A ground-state bootstrap for a spin-½ chain with XYY, ZX and Z terms

Each site n ∈ ℤ has a spin ½, with Pauli matrices Xₙ, Yₙ, Zₙ, and

H = Σₙ [−XₙYₙ₊₁Yₙ₊₂ + 0.5 ZₙXₙ₊₁ + Zₙ].

Without a trial state, bound ⟨XₙYₙ₊₁Yₙ₊₂⟩ and the energy per site, e, in every translation-invariant ground state.

Bounds are rounded outwards (lower ones down, upper ones up). Widths and percentages come from the printed bounds.

A ground state is stationary and no local operator A can lower its energy, so ⟨[H, A]⟩ = 0 and ⟨A†[H, A]⟩ ≥ 0. Here

[H, Xₙ] = 2i(Yₙ + 0.5YₙXₙ₊₁ + Xₙ₋₂Yₙ₋₁Zₙ + Xₙ₋₁ZₙYₙ₊₁),
[H, Yₙ] = 2i(−Xₙ + 0.5Zₙ₋₁Zₙ − 0.5XₙXₙ₊₁ − ZₙYₙ₊₁Yₙ₊₂),
[H, Zₙ] = 2i(−0.5Zₙ₋₁Yₙ − Xₙ₋₂Yₙ₋₁Xₙ − Xₙ₋₁XₙYₙ₊₁ + YₙYₙ₊₁Yₙ₊₂).

A semidefinite program over locally translation-invariant density matrices on four spins gives only ⟨XₙYₙ₊₁Yₙ₊₂⟩ ≥ −0.708. Each line adds one equation, or the real part of one inequality, rescaled and with its strings translated to the origin. It was picked for its gain and brevity, from up to 12 violated ones tried at that step. Its value at the previous optimum and the program's new bound follow. Any last steps that gained almost nothing are left out.
- A = X₁Z₂ − iY₁Z₂: ⟨4Z₁ + Z₁X₂ − 10X₁Y₂Y₃ − 4Z₁X₂Y₃Y₄⟩ ≤ −4 (was 7.07), and now ⟨XₙYₙ₊₁Yₙ₊₂⟩ ≥ −0.059.
- A = X₁ − iY₁: ⟨2X₁ + 4Z₁ + 3Z₁X₂ − 6X₁Y₂Y₃⟩ ≤ −4 (was −2.59), and now ⟨XₙYₙ₊₁Yₙ₊₂⟩ ≥ −0.022.
- A = Y₁X₂X₃: ⟨Y₁Y₂ − X₁X₃ − 2X₁X₂X₃ + 2Y₁X₂Y₃ + 2Y₁Y₂X₃ + 2Z₁Z₂Z₃ + 2X₁Z₃X₄ + 2Y₁Z₃Y₄ + Y₁X₂Y₃X₄ + Z₁Z₂X₃X₄⟩ = 0 (was −2.03), and now ⟨XₙYₙ₊₁Yₙ₊₂⟩ ≥ 0.042.
- A = Y₁: ⟨2X₁ + X₁X₂ − Z₁Z₂ + 2Z₁Y₂Y₃⟩ = 0 (was −0.36), and now ⟨XₙYₙ₊₁Yₙ₊₂⟩ ≥ 0.049.

Starting afresh from ⟨XₙYₙ₊₁Yₙ₊₂⟩ ≤ 0.708:
- A = X₁X₂ − 2iY₁X₂ − Y₁Y₂: ⟨4X₁ + 16Z₁ + 8Z₁X₂ + 8Z₁Z₂ + Z₁X₃ − 8X₁Y₂Y₃ − 2Y₁X₂Y₃ + 2Z₁X₂Z₃ + 2Z₁Z₂X₃⟩ ≤ −8 (was −5.66), and now ⟨XₙYₙ₊₁Yₙ₊₂⟩ ≤ 0.704.

Starting afresh from e ≤ 1.269:
- A = 2X₁X₂ − iX₁Y₂ − 2iY₁X₂: ⟨12X₁ + 52Z₁ + 21Z₁X₂ + 24Z₁Z₂ + 4Z₁X₃ + 8X₁X₂X₃ − 30X₁Y₂Y₃ + 8Z₁Z₂X₃ − 8X₁Y₂Y₃Z₄⟩ ≤ −24 (was 85.25), and now e ≤ 0.136.
- A = 2X₁ − 2iY₁ + iY₁Z₂: ⟨8X₁ + 10Z₁ + 13Z₁X₂ − 8Z₁Z₂ − 8X₁X₂X₃ − 28X₁Y₂Y₃ − 4Z₁X₂Z₃⟩ ≤ −16 (was 12.65), and now e ≤ −0.369.
- A = 2X₂ − 2iY₂ + iY₁Z₂: ⟨2X₁ − 18Z₁ − 4X₁X₂ − 4Y₁Y₂ − 13Z₁X₂ + 4X₁Z₃ + 28X₁Y₂Y₃ − 2Y₁Y₂X₃ + 2Z₁Z₂X₃⟩ ≥ 16 (was 10.34), and now e ≤ −0.414.

The state may be averaged over complex conjugation and over the Pauli strings that commute with H, which settles many equations. With the remaining ones that fit the window (for single strings A within it), and the inequalities of all A on k adjacent spins, the bounds are as follows. Widths are those of e, relative to the estimate |e| ≈ 1.27175 from the trial state below.

spins | k | equations | ⟨XₙYₙ₊₁Yₙ₊₂⟩ | e | width / |e| | time
3 | 1 | 2 | 0.051 to 1 | −1.506 to −0.403 | 87% | 0.08 s
4 | 2 | 8 | 0.167 to 0.668 | −1.287 to −0.663 | 49% | 0.09 s
5 | 3 | 32 | 0.266 to 0.336 | −1.27472 to −1.200 | 5.9% | 1 s
6 | 3 | 129 | 0.270 to 0.312 | −1.27472 to −1.219 | 4.4% | 25 s

A matrix-product state of bond dimension 32 has ⟨XₙYₙ₊₁Yₙ₊₂⟩ = 0.2778 and proves e ≤ −1.27175. On five spins:

conditions | ⟨XₙYₙ₊₁Yₙ₊₂⟩
equations only | −0.540 to 0.542
equations, k = 1 | 0.103 to 0.534
equations, k = 2 | 0.199 to 0.490
equations, k = 3 | 0.266 to 0.336
e ≤ −1.27175 only | 0.253 to 0.322
equations, k = 3, e ≤ −1.27175 | 0.275 to 0.292

On five spins positivity alone gives e ≥ −1.27477, and commutators raise that to −1.27472, closing about 2% of its gap to −1.27175. Without a trial state, the best bounds are 0.270 ≤ ⟨XₙYₙ₊₁Yₙ₊₂⟩ ≤ 0.312 and −1.27472 ≤ e ≤ −1.219. They come from the first table's row for six spins. The programs' certificates are not printed.